At which order in the interaction does each density-matrix bound fail? HBeBH₂, (4e, 7o)

The model geometry is planar C2v, with these bond lengths in Å: Be–B 1.89; Be–H1 1.35; B–H2, B–H3 1.21. Angles: B–Be–H1 180°, H2–B–Be 123°. H is the Coulomb Hamiltonian of 4 electrons in the 7 active orbitals of a ¹A₁ CASSCF/def2-SVP solution, with 4 inner orbitals (4 a₁) kept full. The orbitals listed are the canonical Hartree–Fock orbitals of this H. This finite model is defined by its integrals in double precision, and its lower bounds say nothing about the continuum.

Orbitals (C2v labels; main atomic weights; outer means beyond the valence shells):
1 (a₁): σ(B–H); H2/H3 1s 50%, B 2p 26%
2 (b₂): σ(B–H); B 2p 51%, H2/H3 1s 48%
3 (b₁): B 2pπ
4 (b₂): σ*(B–H); B 2p 33%, H2/H3 1s 30%, non-valence 32%
5 (a₁): σ*(B–H); H2/H3 1s 48%, B 2s 31%
6 (b₂): partly outer B p
7 (b₁): outer H2/H3 p

The determinant Φ with occupations |2200000⟩ lies at −40.9648 hartree. E is H's lowest singlet eigenvalue, in millihartree (mEh) from there, and −E will be called the correlation energy. Now let F be Φ's Fock operator and H(λ) = F + λ(H − F), with integrals again in double precision. E(λ) is its lowest singlet eigenvalue minus ⟨Φ|H(λ)|Φ⟩. How do the lower bounds on E(λ)/λ² depend on λ?

Energy bounds are rounded outwards (lower ones down, upper ones up). The gaps and percentages that follow come from the printed numbers, and are rounded up where marked ≤.

⟨H⟩ is linear in the one- and two-electron density matrices (the moments), so its minimum under conditions that every state obeys is a lower bound, here certified in interval arithmetic. The minimizing moments are called the optimum. With annihilators a, occupations n = a†a and their total N, ⟨B†B⟩ ≥ 0 for any linear combination B of monomials aa (D), a†a† (Q) or a†a (G). For aaa (T1) or a†aa (T2), the three-electron terms cancel in ⟨B†B + BB†⟩ ≥ 0. The moments are spin-invariant, and obey the sum rules ⟨X(N − 4)⟩ = ⟨XS_z⟩ = 0 for X = 1 or a†a.

The orbital energies are −590, −475, 386, 612, 666, 796, 1953 mEh. As λ → 0, E/λ² tends to the MP2 energy. In it, moving electrons i,j → a,b gives −c(x² + y² − xy)/Δ, with the repulsion integrals x = (i,a|j,b) and y = (i,b|j,a), the rise Δ in orbital energies, and c = 1, 2 or 4 orderings of the indices. The largest terms are:
1,2 → 5,6: (1,5|2,6) = 71 and (1,6|2,5) = 34, so −4×(71² + 34² − 71×34)/2527 = −6.0
1,1 → 5,5: (1,5|1,5) = 100, so −100²/2512 = −4.0
1,2 → 4,5: (1,4|2,5) = −47 and (1,5|2,4) = −30, so −4×(47² + 30² − 47×30)/2343 = −2.9
2,2 → 4,4: (2,4|2,4) = 79, so −79²/2174 = −2.9
1,1 → 3,3: (1,3|1,3) = 73, so −73²/1952 = −2.7
2,2 → 6,6: (2,6|2,6) = 83, so −83²/2542 = −2.7
2,2 → 5,5: (2,5|2,5) = 70, so −70²/2282 = −2.1
From unrounded integrals, all terms add up to −27.10 (uncertified).

Bounds on E/λ², from above by the numerically exact full-CI state Ψ, with each gap as a share of that correlation energy. Pauli caps each spin orbital at one electron, and – was not solved. At λ = 2, the lowest state is no longer one that resembles Φ.
λ | weight of Φ | upper | D+Pauli | DQ | DG | DQG | DQG+T1 | DQG+T1+T2
1/32 | 0.99999 | −27.343 | −17737 (64769%) | −55.1 (102%) | −28.849 (5.5%) | −28.479 (4.2%) | −28.113 (2.8%) | –
1/16 | 0.99995 | −27.590 | −8919 (32227%) | −55.4 (101%) | −29.125 (5.6%) | −28.739 (4.2%) | −28.365 (2.8%) | –
1/8 | 0.9998 | −28.0986 | −4511 (15954%) | −56.2 (100%) | −29.703 (5.7%) | −29.276 (4.2%) | −28.885 (2.8%) | −28.0987 (≤ 0.00036%)
1/4 | 0.9992 | −29.1767 | −2308 (7810%) | −57.7 (98%) | −30.950 (6.1%) | −30.433 (4.3%) | −29.994 (2.8%) | −29.1770 (0.0010%)
1/2 | 0.9961 | −31.6208 | −1208 (3720%) | −61.1 (93%) | −33.83 (7.0%) | −33.134 (4.8%) | −32.542 (2.9%) | −31.6223 (0.0047%)
1 | 0.977 | −38.1101 | −662 (1637%) | −70.5 (85%) | −41.71 (9.4%) | −40.73 (6.9%) | −39.578 (3.9%) | −38.1305 (0.054%)
2 | 0.000 | −69.747 | −392 (462%) | −200.6 (188%) | −82.67 (19%) | −81.07 (16%) | −76.93 (10%) | −71.112 (2.0%)
−1/2 | 0.9978 | −23.7629 | −711 (2892%) | −50.2 (111%) | −25.074 (5.5%) | −24.801 (4.4%) | −24.512 (3.2%) | −23.7634 (0.0021%)
−1 | 0.993 | −21.1892 | −393 (1755%) | −46.8 (121%) | −22.423 (5.8%) | −22.214 (4.8%) | −21.971 (3.7%) | −21.1915 (0.011%)
seconds at λ = 1 | – | – | 0.03 | 0.04 | 0.05 | 0.06 | 0.1 | 0.6

If a gap in E goes as λᵖ, then doubling λ multiplies the gap in E/λ² by 2ᵖ⁻².
conditions | λ | p
D+Pauli | 1/32 to 1/16 | 2 + log₂(8891.41/17709.657) = 1.0
DQ | 1/32 to 1/16 | 2 + log₂(27.81/27.757) = 2.0
DG | 1/32 to 1/16 | 2 + log₂(1.535/1.506) = 2.0
DQG | 1/32 to 1/16 | 2 + log₂(1.149/1.136) = 2.0
DQG+T1 | 1/32 to 1/16 | 2 + log₂(0.775/0.770) = 2.0
To judge by these couplings: D+Pauli fails already at first order; DQ, DG, DQG and DQG+T1 get the second-order (MP2) term wrong; DQG+T1+T2 is too tight to measure.

An eigenvalue is the least value of a condition's mean square over B with coefficients of norm 1. These are uncertified, like the moments below (– if above −10⁻⁵).
λ | 1/8 | 1/4 | 1/2 | 1 | 2 | −1/2 | −1
G at the DQ optimum | −0.00081 | −0.0034 | −0.016 | −0.082 | −0.99 | −0.0096 | −0.030
T1 at the DQG optimum | – | −0.00005 | −0.00029 | −0.0022 | −0.038 | −0.00010 | −0.00029
T2 at the DQG optimum | −0.00002 | −0.00009 | −0.00054 | −0.0042 | −0.085 | −0.00020 | −0.00064

At λ = 1/4, the DQ optimum violates G, for example on orbitals 1, 2 [σ(B–H)]. Take B₁ = a†₂↑a₁↓ and B₂ = a†₁↑a₂↓.
rounded mean of | Ψ | DQ
B₁†B₁ = n₁↓(1−n₂↑) = n₁↓ − n₁↓n₂↑ | 0.0003 | 0.0005
B₂†B₂ = (1−n₁↑)n₂↓ = n₂↓ − n₁↑n₂↓ | 0.0003 | 0.0000
B₁†B₂ = a†₁↓a₂↑a†₁↑a₂↓ = −a†₁↑a†₁↓a₂↓a₂↑ | −0.0002 | −0.0007
In the last column B₂ has a mean square of about zero, which by Cauchy–Schwarz leaves no room for such a cross term. For B = B₁ + B₂, ⟨B†B⟩ = 0.0005 + 0.0000 − 2×0.0007 = −0.0009, against 0.0002 in Ψ.

At λ = 1/4, the DQG optimum violates T1, for example on orbitals 1, 2 [σ(B–H)], 3 [B 2pπ] and 5 [σ*(B–H)]. Take B₁ = a₅↑a₃↓a₃↑, B₂ = a₅↑a₂↓a₂↑ and B₃ = a₅↑a₁↓a₁↑ (braces are anticommutators).
rounded mean of | Ψ | DQG
{B₁†, B₁} = n₃↑n₃↓n₅↑ + (1−n₃↑)(1−n₃↓)(1−n₅↑) = 1 − n₃↑ − n₃↓ − n₅↑ + n₃↑n₃↓ + n₃↑n₅↑ + n₃↓n₅↑ | 0.999561 | 0.999579
{B₂†, B₂} = n₂↑n₂↓n₅↑ + (1−n₂↑)(1−n₂↓)(1−n₅↑) | 0.000313 | 0.000371
{B₃†, B₃} = n₁↑n₁↓n₅↑ + (1−n₁↑)(1−n₁↓)(1−n₅↑) | 0.000239 | 0.000195
{B₁†, B₂} = [n₅↑ + (1−n₅↑)]a†₃↑a†₃↓a₂↓a₂↑ = a†₃↑a†₃↓a₂↓a₂↑ | −0.003405 | −0.003067
{B₁†, B₃} = [n₅↑ + (1−n₅↑)]a†₃↑a†₃↓a₁↓a₁↑ = a†₃↑a†₃↓a₁↓a₁↑ | −0.010076 | −0.010404
{B₂†, B₃} = [n₅↑ + (1−n₅↑)]a†₂↑a†₂↓a₁↓a₁↑ = a†₂↑a†₂↓a₁↓a₁↑ | 0.000233 | 0.000232
For B = B₁ − 45B₂ + 85B₃, the last column gives ⟨B†B + BB†⟩ = 0.999579 + 2025×0.000371 + 7225×0.000195 + 90×0.003067 − 170×0.010404 − 7650×0.000232 = −0.107721, against 0.171241 in Ψ.

At λ = 1/4, the DQG optimum violates T2, for example on orbitals 1, 2 [σ(B–H)] and 4, 5 [σ*(B–H)]. Take B₁ = a†₄↓a₅↑a₂↑ and B₂ = a†₄↓a₄↑a₁↑.
rounded mean of | Ψ | DQG
{B₁†, B₁} = n₂↑(1−n₄↓)n₅↑ + (1−n₂↑)n₄↓(1−n₅↑) = n₄↓ − n₂↑n₄↓ + n₂↑n₅↑ − n₄↓n₅↑ | 0.000272 | 0.000289
{B₂†, B₂} = n₁↑n₄↑(1−n₄↓) + (1−n₁↑)(1−n₄↑)n₄↓ | 0.000030 | 0.000011
{B₁†, B₂} = [(1−n₄↓) + n₄↓]a†₂↑a†₅↑a₄↑a₁↑ = a†₂↑a†₅↑a₄↑a₁↑ | 0.000088 | 0.000086
In the last column the cross term's size exceeds the Cauchy–Schwarz limit √(0.000289×0.000011) = 0.000056. For B = B₁ − 3B₂, ⟨B†B + BB†⟩ = 0.000289 + 9×0.000011 − 6×0.000086 = −0.000128, against 0.000014 in Ψ.

At λ = 2, the DQ optimum violates G, for example on orbitals 1 [σ(B–H)] and 5 [σ*(B–H)]. Take B₁ = a†₅↓a₁↓ and B₂ = a†₁↑a₅↑.
rounded mean of | Ψ | DQ
B₁†B₁ = n₁↓(1−n₅↓) = n₁↓ − n₁↓n₅↓ | 0.739 | 0.026
B₂†B₂ = (1−n₁↑)n₅↑ = n₅↑ − n₁↑n₅↑ | 0.133 | 0.018
B₁†B₂ = a†₁↓a₅↓a†₁↑a₅↑ = a†₁↑a†₁↓a₅↓a₅↑ | −0.268 | −0.702
In the last column the cross term's size exceeds the Cauchy–Schwarz limit √(0.026×0.018) = 0.022. For B = B₁ + B₂, ⟨B†B⟩ = 0.026 + 0.018 − 2×0.702 = −1.360, against 0.336 in Ψ.

At λ = −1, the DG optimum violates Q, for example on orbitals 1 [σ(B–H)], 3 [B 2pπ] and 5 [σ*(B–H)]. Take B₁ = a†₃↑a†₃↓, B₂ = a†₅↑a†₅↓ and B₃ = a†₁↑a†₁↓.
rounded mean of | Ψ | DG
B₁†B₁ = (1−n₃↑)(1−n₃↓) = 1 − n₃↑ − n₃↓ + n₃↑n₃↓ | 0.99896 | 0.99886
B₂†B₂ = (1−n₅↑)(1−n₅↓) = 1 − n₅↑ − n₅↓ + n₅↑n₅↓ | 0.99648 | 0.99666
B₃†B₃ = (1−n₁↑)(1−n₁↓) = 1 − n₁↑ − n₁↓ + n₁↑n₁↓ | 0.00253 | 0.00204
B₁†B₂ = a₃↓a₃↑a†₅↑a†₅↓ = a†₅↑a†₅↓a₃↓a₃↑ | 0.00119 | 0.00143
B₁†B₃ = a₃↓a₃↑a†₁↑a†₁↓ = a†₁↑a†₁↓a₃↓a₃↑ | 0.02874 | 0.03081
B₂†B₃ = a₅↓a₅↑a†₁↑a†₁↓ = a†₁↑a†₁↓a₅↓a₅↑ | 0.03115 | 0.03744
For B = B₁ + B₂ − 25B₃, the last column gives ⟨B†B⟩ = 0.99886 + 0.99666 + 625×0.00204 + 2×0.00143 − 50×0.03081 − 50×0.03744 = −0.13912, against 0.58457 in Ψ.

The DQ gap is 9.0 times the DG gap with repulsion (λ = 1), and 21 times it with attraction (λ = −1).